Frustrating spins 3/2 on a 7-site fragment of the face-centred cubic lattice

All 7 sites have spin s = 3/2. H = Σ J Sᵢ·Sⱼ over 11 bonds:
J = 2 on 1–3, 2–4, 2–6, 4–5, 4–7, 5–6, 6–7
J = 1 on 1–5
J = x on 2–5, 3–5, 5–7
As x rises from 0, bound the first point x* at which the ground state's total spin changes.

Bounds are rounded outwards (lower ones down, upper ones up), and the intercepts and slopes of the states' lines are rounded up. Percentages come from the printed bounds.

Write H = A + xB. For x ≤ 0, Lieb–Mattis applies to the sublattices {1,4,6} and {2,3,5,7}, of spins 3×3/2 = 9/2 and 4×3/2 = 6, so S = 3/2. Let E be the lowest energy with S = 3/2, and F that of the other 10 sectors. Certified diagonalization (0.2 s) gives, at x = 0:
S | multiplets | energy ≥ | slope ⟨B⟩ ≤
1/2 | 210 | −39.928 | 4.303
3/2 | 364 | −41.751 | 6.186
5/2 | 426 | −38.892 | 6.192
7/2 | 400 | −34.627 | 6.343
9/2 | 315 | −29.358 | 6.248
The 6 sectors left out have energy ≥ −22.864.

Split B into solvable pieces, with S(…) summing spins:
  S₅·S(2,3,7) ≥ −(3/2)×(9/2 + 1) = −8.25
So B ≥ −8.25. By Weyl, F ≥ −39.928 − 8.25x while E's state at x = 0 gives E ≤ −41.75 + 6.186x, so x* ≥ 1.822/14.436 ≥ 0.126.

E and F are concave, so they lie above their chords and below their states' lines ⟨A⟩ + x⟨B⟩. The spin holds while one of E's lines is under F's chords, and has changed once one of F's lines is under E's chords. A coarse scan first finds the spin changed at x = 1, so start there.
x = 1: E ≥ −36.001 with line −40.499 + 4.501x, and F ≥ −36.069 (S = 1/2) with line −39.162 + 3.094x.
  −40.499 + 4.501x minus F's chord is −0.571 at 0 and 0.071 at 1, so x* ≥ 1×0.571/0.642 ≥ 0.889.
  −39.162 + 3.094x minus E's chord is 2.589 at 0 and −0.067 at 1, so x* ≤ 1×2.589/2.656 ≤ 0.975.
x = 0.95: E ≥ −36.234 with line −40.819 + 4.827x, and F ≥ −36.227 (S = 1/2) with line −39.285 + 3.221x.
  [0, 0.95] is safe: at worst, at 0.95, −36.233 < −36.227.
  −40.819 + 4.827x minus F's chord is −0.00635 at 0.95 and 0.077 at 1, so x* ≥ 0.95 + 0.05×0.00635/0.08335 ≥ 0.9538.
  −39.285 + 3.221x minus E's chord is 0.00895 at 0.95 and −0.063 at 1, so x* ≤ 0.95 + 0.05×0.00895/0.07195 ≤ 0.9563.

So 0.9538 ≤ x* ≤ 0.9563. The width is 0.26% of the lower end, and Weyl's bound reached 13% of that end. To first order in x, S = 1/2 would cross at (−39.928 + 41.751)/(6.186 − 4.303) ≈ 0.968. Classical spins start to cant near 0.667. Further diagonalization finds a ground state with S = 1/2 at x = 0.959, 1, 1.5 and 2; S = 3/2 at x = 3, 5 and 10.